One electron on the bare nuclei of C₃H₇NO (SMILES C=C(N)OC)

The 12 nuclei of C₃H₇NO are fixed by this idealized Z-matrix, in bohr and degrees:
C1
C2 C1 2.55
N3 C2 2.6 C1 122
O4 C2 2.6 C1 126 N3 180
C5 O4 2.7 C2 118 C1 −5
H6 C1 2.05 C2 121 N3 0
H7 C1 2.05 C2 123 N3 180
H8 N3 1.9 C2 114 C1 −30
H9 N3 1.9 C2 110 C1 −155
H10 C5 2.05 O4 108 C2 180
H11 C5 2.05 O4 111 C2 65
H12 C5 2.05 O4 111 C2 −60
One nonrelativistic electron in ℝ³ has H = −½Δ − Σ Zᵢ/rᵢ in atomic units. We enclose the deepest levels of this ion, C₃H₇NO³⁹⁺.

Bounds are rounded outwards (lower ones down, upper ones up). Percentages come from the printed numbers.

Near a nucleus Z, the other 11 attract by Φ + U₁ + U₂ + …, where the multipole Uₗ has the angular mean square (Mₗrˡ)²/(2l+1), so M₁ is the field. Its 1s level should be near e = −Z²/2 − Φ. Distances are shown rounded, but all sums use them unrounded.
C1: Φ = 6/2.55 + 7/4.50 + 8/4.59 + 6/5.38 + 2×1/2.05 + 1/4.85 + 1/6.003 + 1/7.39 + 1/5.41 + 1/5.39 ≈ 8.620, so e ≈ −26.620. The fields, 0.92 from C2, 0.38 from O4, 0.35 from N3, 0.24 from H6 and 7 more, combine to M₁ = 1.52; M₂ = 0.496 and M₃ = 0.209.
C2: Φ = 6/2.55 + 7/2.6 + 8/2.6 + 6/4.54 + 1/4.01 + 1/4.05 + 1/3.79 + 1/3.71 + 1/6.23 + 1/5.19 + 1/5.12 ≈ 11.021, so e ≈ −29.021. The fields, 1.2 from O4, 1.0 from N3, 0.92 from C1, 0.29 from C5 and 7 more, combine to M₁ = 0.467; M₂ = 0.681 and M₃ = 0.371.
N3: Φ = 6/4.50 + 6/2.6 + 8/4.31 + 6/6.81 + 1/5.004 + 1/6.39 + 2×1/1.9 + 1/8.17 + 1/7.59 + 1/7.45 ≈ 8.174, so e ≈ −32.674. The fields, 0.89 from C2, 0.43 from O4, 0.30 from C1, 0.28 from H8 and 7 more, combine to M₁ = 1.53; M₂ = 0.425 and M₃ = 0.232.
O4: Φ = 6/4.59 + 6/2.6 + 7/4.31 + 6/2.7 + 1/6.42 + 1/5.21 + 1/5.91 + 1/4.36 + 1/3.86 + 2×1/3.93 ≈ 8.975, so e ≈ −40.975. The fields, 0.89 from C2, 0.82 from C5, 0.38 from N3, 0.28 from C1 and 7 more, combine to M₁ = 1.33; M₂ = 0.544 and M₃ = 0.212.
C5: Φ = 6/5.38 + 6/4.54 + 7/6.81 + 8/2.7 + 1/7.43 + 1/4.91 + 1/8.25 + 1/7.05 + 3×1/2.05 ≈ 8.492, so e ≈ −26.492. The fields, 1.1 from O4, 0.29 from C2, 0.24 from H10, 0.24 from H11 and 7 more, combine to M₁ = 1.46; M₂ = 0.363 and M₃ = 0.249.

Cutting space into disjoint balls and their exterior, with Neumann conditions, lowers every level. For a nucleus alone in a ball of radius d, the slopes of hydrogen's regular s and p solutions at Zd give floors, in units of Z²: O (d = 0.7) has its first two levels above −0.503×64 and −0.181×64; N (d = 0.8) has its first two levels above −0.503×49 and −0.181×49; C (d = 0.9) has its first two levels above −0.504×36 and −0.183×36; H (d = 0.6) has no level under −2.557. In O4's ball the others attract by at most Σ Z/(distance − 0.7) ≈ 6/3.89 + 6/1.9 + 7/3.61 + 6/2 + 1/5.72 + 1/4.51 + 1/5.21 + 1/3.66 + 1/3.16 + 2×1/3.23, which rounds up to 11.5. The exterior's potential is harmonic, so it is lowest on some ball's surface. For each ball, here are that attraction, the floors under its first two levels, and the floor under the potential on its surface.
ball | others | first | second | surface
C1 | 11.9 | −30.1 | −18.5 | −18.6
C2 | 16.2 | −34.4 | −22.8 | −22.9
N3 | 10.9 | −35.6 | −19.8 | −19.7
O4 | 11.5 | −43.7 | −23.1 | −23.0
C5 | 12.0 | −30.2 | −18.6 | −18.7
H9 (the worst H) | 12.6 | −15.2 | – | −14.3
So at most 5 levels lie under ρ = −23.1, set by O4's second level, and the ground energy is at least −43.7, against −800 for the united atom.

With that count, Temple's lower bound lies about σ²/(−23.1 − e) under the energy of a trial function with variance σ². A plain 1s has σ² ≈ M₁²/Z² + 9M₂²/2Z⁴ + 45M₃²/Z⁶. The factor 1 + Σ Uₗ(1/(lZ²) + r/((l+1)Z)), over l ≤ L, cancels those multipoles and gains about 9M₁²/4Z⁴ + 15M₂²/2Z⁶ + 525M₃²/8Z⁸.
C1: σ² ≈ 1.52²/36 + 0.496²/288 + 0.209²/1037 ≈ 0.065, and with every remainder bounded it is at most 0.066, costing 0.066/3.52 = 0.019. Polarizing gains 0.0040 + 4.0×10⁻⁵ + 1.7×10⁻⁶, and leaves σ² ≤ 0.0015, 0.00024, 0.00017 for L = 1, 2, 3.
C2: σ² ≈ 0.467²/36 + 0.681²/288 + 0.371²/1037 ≈ 0.0078, and with every remainder bounded it is at most 0.0080, costing 0.0080/5.92 = 0.0014. Polarizing gains 0.00038 + 7.5×10⁻⁵ + 5.4×10⁻⁶, and leaves σ² ≤ 0.0019, 0.00018, 1.7×10⁻⁵ for L = 1, 2, 3.
N3: σ² ≈ 1.53²/49 + 0.425²/534 + 0.232²/2614 ≈ 0.048, and with every remainder bounded it is at most 0.049, costing 0.049/9.57 = 0.0051. Polarizing gains 0.0022 + 1.2×10⁻⁵ + 6.1×10⁻⁷, and leaves σ² ≤ 0.00054, 7.4×10⁻⁵, 4.6×10⁻⁵ for L = 1, 2, 3.
O4: σ² ≈ 1.33²/64 + 0.544²/910 + 0.212²/5825 ≈ 0.028, and with every remainder bounded it is at most 0.029, costing 0.029/17.9 = 0.0016. Polarizing gains 0.00097 + 8.5×10⁻⁶ + 1.8×10⁻⁷, and leaves σ² ≤ 0.00035, 1.8×10⁻⁵, 7.7×10⁻⁶ for L = 1, 2, 3.
C5: σ² ≈ 1.46²/36 + 0.363²/288 + 0.249²/1037 ≈ 0.060, and with every remainder bounded it is at most 0.061, costing 0.061/3.39 = 0.018. Polarizing gains 0.0037 + 2.1×10⁻⁵ + 2.4×10⁻⁶, and leaves σ² ≤ 0.0011, 0.00024, 0.00016 for L = 1, 2, 3.

Lehmann's method treats the 5 functions together: if (H−λ)(H−ρ) is negative on the span of m of them, m levels lie between λ and ρ. Terms between sites are bounded by Cauchy–Schwarz. This and Ritz's upper bounds take 0.6 s of interval arithmetic. The table has each level's enclosure without polarization, its widths before rounding as L grows, and the best enclosure.
level | near | L=0 | widths at L=1, 2, 3 | best | width/Φ
1 | O4 | [−40.9764, −40.9747] | 2×10⁻⁵, 9×10⁻⁷, 4×10⁻⁷ | [−40.9757626, −40.9757621] | 6×10⁻⁶%
2 | N3 | [−32.6789, −32.6737] | 6×10⁻⁵, 7×10⁻⁶, 4×10⁻⁶ | [−32.675962, −32.675957] | 6×10⁻⁵%
3 | C2 | [−29.0225, −29.0211] | 0.0003, 3×10⁻⁵, 3×10⁻⁶ | [−29.021608, −29.021604] | 4×10⁻⁵%
4 | C1 | [−26.639, −26.619] | 0.0004, 6×10⁻⁵, 4×10⁻⁵ | [−26.62407, −26.62401] | 0.0007%
5 | C5 | [−26.510, −26.491] | 0.0003, 7×10⁻⁵, 4×10⁻⁵ | [−26.49546, −26.49540] | 0.0007%

The C levels spread over at least 2.52, from C2 up to C5. To more digits C1's e is in [−26.6199209, −26.6199208], so level 4 lies between 0.00408 and 0.00415 below it. The balls' −43.7 was 6.6% too low.